Moment hierarchy for a compass–Heisenberg-type model on the trillium lattice, K = (−1, −1, −1), J = −0.1

Spins 1/2 with Pauli matrices σ = (X, Y, Z) sit on the infinite trillium lattice (a chiral cubic net with three triangles at each site). Its 3D cell has four sites (A1 to A4), and A4(0,0,−1) is A4 shifted by (0,0,−1) cells. Each cell's twelve bonds form three symmetry classes:
class 1, K₁ = −1: x-bonds A1–A4, A1–A4(0,0,−1); y-bonds A2–A3, A2–A3(0,0,1) (making chains)
class 2, K₂ = −1: x-bonds A1–A2, A3–A4(−1,1,−1); y-bonds A1–A2(0,−1,0), A3–A4(−1,0,−1) (making chains)
class 3, K₃ = −1: z-bonds A1–A3, A1–A3(1,0,0), A2–A4(0,1,0), A2–A4(−1,1,0) (making chains)
H = Σ K σᵞᵢσᵞⱼ + J Σ σᵢ·σⱼ counts each bond once, with J = −0.1. Here γ is the bond's own axis. Bound the ground-state energy per site, e.

Bounds and proved ranges are rounded outwards (lower ends down, upper ends up). Gaps and percentages come from the printed numbers.

Let k₁, k₂, k₃ be the means of ⟨σᵞσᵞ⟩ over each class and c₁, c₂, c₃ those of ⟨σ·σ⟩ over each class. Then e = −k₁ − k₂ − k₃ − 0.1 c₁ − 0.1 c₂ − 0.1 c₃. A symmetry that permutes the bonds' axes permutes X, Y and Z with them, by a rotation that includes time reversal if the permutation is odd. One bond is diagonal in Bell states, with levels 1.3, 0.9, −1.1, −1.1. Term by term, e ≥ −3 × 1.1 = −3.3000.

Any state bounds e from above. These repeat a unit along the given cell vectors, perhaps with commuting or disjoint gates on top, so that interval arithmetic can evaluate them on the infinite lattice.
optimized unit | repeated by | e ≤
four unentangled spins | (1,0,0) (0,1,0) (0,0,1) | −1.4602
four spins with 12 commuting gates exp(−iθSᶻSᶻ), one a bond, in local axes | (1,0,0) (0,1,0) (0,0,1) | −1.5672
one 16-site cluster | (2,0,0) (0,1,1) (0,1,−1) | −1.5346
one 16-site cluster joined by four 4-site gates | (1,0,1) (1,0,−1) (0,2,0) | −1.5619

The matrix ⟨P†Q⟩ over any list of operators is positive semidefinite in every state. A ground state averaged over symmetries keeps its energy, so entries can be equated under translations and 4 point operations, and many vanish or coincide by spin symmetries and time reversal. Optimizing over the remaining entries, or moments, is a semidefinite program, whose dual certificate is verified in interval arithmetic. The list is centred on A1, with 1 included, and reach is the sum of an operator's sites' distances from the centre, in bonds. For example, with A1, A4, A2, A2(0,−1,0) as sites 0 to 3, the matrix's real part includes
P \ Q | X₀ | X₁ | X₂ | iZ₀Y₂ | iZ₀Y₃
X₀ | 1 | k₁ | k₂ | ⟨Y₀Y₂⟩ | k₂
X₁ | k₁ | 1 | ⟨X₁X₂⟩ | 0 | 0
X₂ | k₂ | ⟨X₁X₂⟩ | 1 | −⟨Z₀Z₂⟩ | 0
iZ₀Y₂ | ⟨Y₀Y₂⟩ | 0 | −⟨Z₀Z₂⟩ | 1 | ⟨Y₂Y₃⟩
iZ₀Y₃ | k₂ | 0 | 0 | ⟨Y₂Y₃⟩ | 1

rung | operators added (how many) | moments | e ≥ | relative gap to −1.5672 | seconds
1 | X, Y, Z to reach 1 (21); H's own bond strings to reach 1 (18) | 45 | −1.9378 | 24% | <0.1
2 | X, Y, Z to reach 3 (237); H's own bond strings to reach 2 (27) | 876 | −1.9205 | 23% | 0.7
3 | other Pauli strings on bonds to reach 2 (54) | 1056 | −1.7008 | 8.5% | 0.8
4 | X, Y, Z to reach 4 (495); H's own bond strings to reach 4 (180) | 5694 | −1.6906 | 7.9% | 58

Starting from rung 3's −1.7008, each group of operators is either dropped or extended by one shell, and the extensions' gains were used to choose rung 4:
operators | e ≥ if dropped | next reach (how many) | moments | e ≥ if extended
X, Y, Z | −1.9210 | 4 (495) | 1968 | −1.6906
H's own bond strings | −1.7008 | 3 (99) | 3027 | −1.7008
other Pauli strings on bonds | −1.9205 | not run | – | –
Dropping X, Y, Z costs most, 0.2202 or 165% of that rung's gap. Of the extensions that were run, that of X, Y, Z gains most, 0.0102 or 7.6% of that rung's gap.

Rung 4 raises the −3.3000 found by hand to −1.6906, with a separate certificate that isn't printed. So −1.6906 ≤ e ≤ −1.5672, which is 0.1070 to 0.2304 below the unentangled state's −1.4602. Diagonalizing 16 sites with periods (1,0,1) (1,0,−1) (0,2,0) gives an uncertified −1.5844. Minimizing and maximizing a mean under rung 3 and e ≤ −1.5672 bounds it too.
symmetry-averaged mean | rung 4, uncertified | best trial state | proved range
k₁ | 0.622 | 0.728 | 0.190 to 0.886
k₂ | 0.445 | 0.421 | 0.130 to 0.628
k₃ | 0.381 | 0.167 | not run
c₁ | 0.836 | 0.917 | not run
c₂ | 0.755 | 0.762 | not run
c₃ | 0.833 | 0.830 | −0.048 to 0.991

At other values of J, rung 3 and a state with commuting gates, its repeating unit and angles chosen afresh for each row, give these bounds, beside some of the rung's uncertified means:
J | e ≥ | e ≤ | relative gap | c₁ | c₂ | c₃
−0.7 | −3.3269 | −3.2233 | 3.2% | 0.96 | 0.93 | 0.95
−0.5 | −2.7651 | −2.6511 | 4.3% | 0.94 | 0.91 | 0.93
−0.3 | −2.2176 | −2.0939 | 5.9% | 0.91 | 0.87 | 0.90
0.1 | −1.4096 | −1.3043 | 8.1% | 0.38 | 0.12 | −0.08
0.3 | −1.3876 | −1.3471 | 3.0% | 0.13 | −0.05 | −0.26
0.7 | −1.7753 | −1.7364 | 2.2% | −0.52 | −0.37 | −0.78